Two electrons and a fixed charge of −0.5 in a trap: a moment bootstrap for the energy, and which identities to add

Electrons 1 and 2 move around a fixed centre of charge −0.5. Their distances from it are a and b, and from each other u, and ∇ acts on the coordinates of both. A harmonic trap of frequency 0.3 pulls both towards the centre. E is the ground-state energy. In atomic units
  H = −∇²/2 + V, with V = 1/(2a) + 1/(2b) + 1/u + 9a²/200 + 9b²/200.
A large variational calculation gives E ≈ 1.770898 (computed). The task is to prove a lower bound without a basis set.

Use Hylleraas's coordinates s = a + b, t = a − b and u. Let p = ab, and let c = (a² + b² − u²)/(2ab) be the cosine of the angle at the centre. So V = 1/u + s/(2p) + 9s²/400 + 9t²/400, and the configurations are |t| ≤ u ≤ s. The lowest state is unique and has no nodes, so it is a function of s, t and u that is even in t. With Δ = ∇²,
  |∇s|² = 2, |∇t|² = 2, |∇u|² = 2, ∇s·∇t = 0, ∇s·∇u = s(1 − c)/u, ∇t·∇u = t(1 + c)/u, Δs = 2s/p, Δt = −2t/p, Δu = 4/u.

Let ψ be the lowest state, ⟨X⟩ the mean of X with weight |ψ|², and g = ∇ ln ψ. For any function f, ⟨f(H − E)⟩ = 0, which after integrating by parts reads
  ⟨f|g|²/2 + f(V − E) − Δf/4⟩ = 0.
For any vector field Y, integrating by parts gives
  ⟨Y·g + div Y/2⟩ = 0,
where div(h∇v) = ∇h·∇v + hΔv. Here Y and ∇f must stay bounded near the charges, have no jumps, and grow at most like a power, so that no boundary term is left. The bootstrap keeps a few of these identities, forgets that they come from a wave function, and allows any probability distribution of the configuration and of g that satisfies them. The bound is the lowest energy of any allowed distribution. An identity that this distribution already satisfies can't improve it alone. One that it violates may not either, if other distributions tie with it. To prove a bound, add the identities with multipliers, so that f and Y become sums, and κ multiplies the virial theorem, ⟨|g|²/2 − V′/2⟩ = 0, where V′ is the derivative of V with respect to a dilation, which multiplies each term by its degree in length. Completing the square in g gives
  ⟨f(V − E) − κV′/2 − Δf/4 + div Y/2 − |Y|²/(2(f + κ))⟩ ≤ 0, provided that f ≥ 0 and f + κ ≥ 0.
So if the function in these brackets is nowhere negative with E₀ in place of E, then (E − E₀)⟨f⟩ ≥ 0, and E ≥ E₀. “Proved” means that this was verified rigorously for all configurations by Bernstein subdivision. Proved bounds are rounded down, and the gaps and their percentages come from the bounds and E as printed. Limits are for ε → 0⁺, and a vanishing probability can still add to a mean that is large there. The distributions are rounded, so they meet even the kept identities only to within about 3% of their terms.

Each round scans a list of 25 simple identities for single additions, taking each f with its matching Y. It also looks for groups, by adding all the identities up to some degree and, if they gain, dropping the least useful in turn. It sets aside additions that gain too little, are numerically doubtful, or would bring more than 8 new identities or 20 in all. Of the rest it keeps the one with the largest estimate of ln(old gap/new gap)/(n + 1), even if another has a better bound. Here n is the number of identities added, and the gap is to the computed E. Any other additions shown are picked afterwards, and only if their bounds are worse and don't nearly tie. The tests on the distributions also come afterwards, and play no part in the choice.

Start with (1) and (2):
  (1) f = 1: ⟨|g|²⟩/2 + ⟨1/u⟩ + ⟨s/p⟩/2 + 9⟨s²⟩/400 + 9⟨t²⟩/400 − E = 0.
  (2) Y = ∇s: ⟨∇s·g⟩ + ⟨s/p⟩ = 0.
With f = 1 and Y = 0.4∇s, E ≥ 1.31 is proved, which leaves a gap of 0.46 to the computed E.

Round 1. Some of the candidate identities:
  (3) Y = ∇u: ⟨∇u·g⟩ + 2⟨1/u⟩ = 0.
  (4) Y = t∇t: ⟨t∇t·g⟩ + 1 − ⟨t²/p⟩ = 0.
  (5) f = s: ⟨s|g|²⟩/2 + ⟨s/u⟩ − ⟨s/p⟩/2 + ⟨s²/p⟩/2 + 9⟨s³⟩/400 + 9⟨st²⟩/400 − E⟨s⟩ = 0.
  (6) Y = s∇s: ⟨s∇s·g⟩ + 1 + ⟨s²/p⟩ = 0.
  (7) The virial theorem, from ⟨[H, G]⟩ = 0 for the generator G of dilations: ⟨|g|²⟩/2 + ⟨1/u⟩/2 + ⟨s/p⟩/4 − 9⟨s²⟩/400 − 9⟨t²⟩/400 = 0.
  (8) Y = u∇u: ⟨u∇u·g⟩ + 3 = 0.
  (9) Y = u∇s: ⟨u∇s·g⟩ + ⟨s(1 − c)/u⟩/2 + ⟨su/p⟩ = 0.
Adding identities to those kept so far would give (computed):
  (3), (4), (5) and (6): E ≥ 1.73
  (7): no gain (meaning under about 1% of what is left to gain)
  (8): E ≥ 1.34
  (9): E ≥ 1.46
  (3): E ≥ 1.38
Keep (3), (4), (5) and (6). Leaving one of them out would give, for example (computed):
  (3), (4) and (5) alone: E ≥ 1.40
  (3), (4) and (6) alone: E ≥ 1.68
With f = 1 + 0.043s and Y = (0.23s − 0.444)∇s + 0.216t∇t − 0.22∇u, E ≥ 1.732 is proved, which leaves a gap of 0.039.
The allowed distribution with the lowest energy is about this one (computed), which no wave function has:
  probability 0.71 at s = 5.93, t = 1.83, u = 4.14 (82° apart as seen from the centre), with g = −0.733∇s − 0.315∇t + 0.18∇u
  probability 0.29 at s = 3.1, t = 0, u = 3.1 (in line on opposite sides of the centre), with g = −0.237∇s + 0.194∇u

Round 2. Some of the candidate identities, tested on this distribution with E = 1.732:
  (7) as above.
    Here the left side is 0.339 + 0.133 + 0.226 − 0.624 − 0.053 ≈ 0.021.
  (9) as above.
    Here the left side is −3.73 + 0.73 + 3.35 ≈ 0.35.
  (8) as above.
    Here the left side is −2.16 + 3.00 ≈ 0.84.
Adding identities to those kept so far would give (computed):
  (7): no gain
  (9): E ≥ 1.743
  (8): E ≥ 1.746
Keep (8). With f = 1 + 0.035s and Y = (0.21s − 0.366)∇s + 0.204t∇t + (0.027u − 0.335)∇u, E ≥ 1.745 is proved, which leaves a gap of 0.026.
The allowed distribution with the lowest energy is about this one (computed), which no wave function has:
  probability 0.52 at s = 5.4, t = 0, u = 3.3 (75° apart as seen from the centre), with g = −0.646∇s + 0.207∇u
  probability 0.27 at s = 6.47, t = 2.85, u = 6.47 (in line on opposite sides of the centre), with g = −0.809∇s − 0.474∇t + 0.13∇u
  probability 0.21 at s = 2.8, t = 0, u = 2.8 (in line on opposite sides of the centre), with g = −0.202∇s + 0.236∇u

Round 3. Some of the candidate identities, tested on this distribution with E = 1.745:
  (10) f = t²: ⟨t²|g|²⟩/2 − 1 + ⟨t²/u⟩ + ⟨t²/p⟩ + ⟨st²/p⟩/2 + 9⟨s²t²⟩/400 + 9⟨t⁴⟩/400 − E⟨t²⟩ = 0.
    Here the left side is 1.50 − 1.00 + 0.34 + 0.26 + 0.84 + 2.07 + 0.40 − 3.83 ≈ 0.58.
  (11) Y = t²∇s: ⟨t²∇s·g⟩ + ⟨st²/p⟩ = 0.
    Here the left side is −2.98 + 1.68 ≈ −1.30.
  (9) as above.
    Here the left side is −4.12 + 0.80 + 3.45 ≈ 0.13.
  (12) Y = tu∇t: ⟨tu∇t·g⟩ + ⟨t²(1 + c)/u⟩/2 + ⟨u⟩ − ⟨t²u/p⟩ = 0.
    Here the left side is −4.72 + 0 + 4.05 − 1.68 ≈ −2.35.
  (7) as above.
    Here the left side is 0.340 + 0.137 + 0.223 − 0.633 − 0.049 ≈ 0.018.
Adding identities to those kept so far would give (computed):
  (10) and (11): E ≥ 1.7485
  (9): E ≥ 1.7466
  (12): E ≥ 1.7531
  (7): no gain
Keep (12). With f = 1 + 0.028s and Y = (0.2s − 0.3375)∇s + (0.22t − 0.004tu)∇t + (0.031u − 0.354)∇u, E ≥ 1.7526 is proved, which leaves a gap of 0.018.
The allowed distribution with the lowest energy is about this one (computed), which no wave function has:
  probability 0.427 at s = 5.51, t = 2.04, u = 3.77 (77° apart as seen from the centre), with g = −0.662∇s − 0.362∇t + 0.205∇u
  probability 0.2 at s = 4.8, t = 0, u = 2.8 (71° apart as seen from the centre), with g = −0.549∇s + 0.236∇u
  probability 0.18 at s = 2.85, t = 0, u = 2.85 (in line on opposite sides of the centre), with g = −0.215∇s + 0.246∇u
  probability 0.11 at s = 7.5, t = 0, u = 7.5 (in line on opposite sides of the centre), with g = −0.961∇s + 0.1∇u
  probability 0.083 at s = 6.2, t = 2.4, u = 6.2 (in line on opposite sides of the centre), with g = −0.769∇s − 0.399∇t + 0.14∇u

Round 4. Some of the candidate identities, tested on this distribution with E = 1.7526:
  (13) f = u: ⟨u|g|²⟩/2 − ⟨1/u⟩ + 1 + ⟨su/p⟩/2 + 9⟨s²u⟩/400 + 9⟨t²u⟩/400 − E⟨u⟩ = 0.
    Here the left side is 1.67 − 0.28 + 1.00 + 1.69 + 2.97 + 0.22 − 7.05 ≈ 0.22.
  (14) Y = s∇u: ⟨s∇u·g⟩ + ⟨s(5 − c)/u⟩/2 = 0.
    Here the left side is −3.55 + 3.41 ≈ −0.14.
  (15) Y = u²∇u: ⟨u²∇u·g⟩ + 4⟨u⟩ = 0.
    Here the left side is −18.3 + 16.1 ≈ −2.2.
  (16) Y = su∇s: ⟨su∇s·g⟩ + ⟨s²(1 − c)/u⟩/2 + ⟨u⟩ + ⟨s²u/p⟩ = 0.
    Here the left side is −26.5 + 3.7 + 4.0 + 17.5 ≈ −1.3.
  (17) f = s²: ⟨s²|g|²⟩/2 − 1 + ⟨s²/u⟩ − ⟨s²/p⟩ + ⟨s³/p⟩/2 + 9⟨s⁴⟩/400 + 9⟨s²t²⟩/400 − E⟨s²⟩ = 0.
    Here the left side is 12.6 − 1.0 + 6.9 − 4.3 + 11.3 + 22.1 + 1.6 − 49.8 ≈ −0.6.
  (7) as above.
    Here the left side is 0.344 + 0.138 + 0.225 − 0.639 − 0.051 ≈ 0.017.
  (18) f = su: ⟨su|g|²⟩/2 + ⟨s(c − 3)/u⟩/2 + ⟨s⟩ − ⟨su/p⟩/2 + ⟨s²u/p⟩/2 + 9⟨s³u⟩/400 + 9⟨st²u⟩/400 − E⟨su⟩ = 0.
    Here the left side is 10.5 − 2.1 + 5.2 − 1.7 + 8.7 + 18.3 + 1.2 − 39.3 ≈ 0.8.
  (19) Y = s²∇s: ⟨s²∇s·g⟩ + 2⟨s⟩ + ⟨s³/p⟩ = 0.
    Here the left side is −32.6 + 10.3 + 22.5 ≈ 0.2.
  (9) as above.
    Here the left side is −4.26 + 0.73 + 3.37 ≈ −0.16.
  (20) Y = u²∇s: ⟨u²∇s·g⟩ + ⟨s(1 − c)⟩ + ⟨su²/p⟩ = 0.
    Here the left side is −22.5 + 6.2 + 14.2 ≈ −2.1.
Adding identities to those kept so far would give (computed):
  (16) and (18): E ≥ 1.7536
  (7), (13), (14), (15), (16), (17) and (19): E ≥ 1.7623
  (9) and (13): E ≥ 1.7542
  (20): E ≥ 1.7538
Keep (7), (13), (14), (15), (16), (17) and (19). Leaving one of them out would give, for example (computed):
  (7), (13), (14), (15), (16) and (17) alone: E ≥ 1.7584
  (13), (14), (15), (16), (17) and (19) alone: E ≥ 1.7614
With f = 1 + 0.081s + 0.116u, Y = (−0.4457 + 0.18s + 0.01s² + 0.02su)∇s + (0.289t + 0.013tu)∇t + (−0.348 − 0.04s + 0.064u − 0.004u²)∇u and κ = 0.09, E ≥ 1.762 is proved, which leaves a gap of 0.0089.
The allowed distribution with the lowest energy is about this one (computed), which no wave function has:
  probability 0.572 at s = 5.09, t = 1.89, u = 4.25 (107° apart as seen from the centre), with g = −0.582∇s − 0.326∇t + 0.176∇u
  probability 0.19 at s = 3.1, t = 0, u = 2.1 (85° apart as seen from the centre), with g = −0.214∇s + 0.224∇u
  probability 0.17 at s = 7.34, t = 0, u = 6.48 (124° apart as seen from the centre), with g = −0.971∇s + 0.16∇u
  probability 0.068 at s = 6.9, t = 0, u = 2.2 (37° apart as seen from the centre), with g = −0.828∇s + 0.264∇u

Round 5. Some of the candidate identities, tested on this distribution with E = 1.762:
  (10) as above.
    Here the left side is 0.61 − 1.00 + 0.48 + 0.37 + 0.93 + 1.19 + 0.16 − 3.60 ≈ −0.86.
  (11) as above.
    Here the left side is −1.82 + 1.86 ≈ 0.04.
  (21) Y = st∇t: ⟨st∇t·g⟩ + ⟨s⟩ − ⟨st²/p⟩ = 0.
    Here the left side is −3.29 + 5.22 − 1.86 ≈ 0.07.
  (22) Y = su∇u: ⟨su∇u·g⟩ + ⟨s(7 − c)⟩/2 = 0.
    Here the left side is −19.2 + 18.8 ≈ −0.4.
Adding identities to those kept so far would give (computed):
  (10), (11) and (21): E ≥ 1.7645
  (21): E ≥ 1.7631
  (22): no gain
  (11): E ≥ 1.7624
Keep (10), (11) and (21). Leaving one of them out would give, for example (computed):
  (10) and (11) alone: E ≥ 1.7628
  (10) and (21) alone: E ≥ 1.7636
With f = 1 + 0.625s + 0.23u + 0.0101s² − 0.01t², Y = (−0.3345 − 0.05s + 0.118s² + 0.05su − 0.028t²)∇s + (0.313t + 0.12st + 0.012tu)∇t + (−0.531 − 0.255s + 0.225u − 0.013u²)∇u and κ = 0.6, E ≥ 1.7642 is proved, which leaves a gap of 0.0067.
One more round was tried, but did not end in a better proved bound.

With 18 identities, the gap is 1.5% of the first one.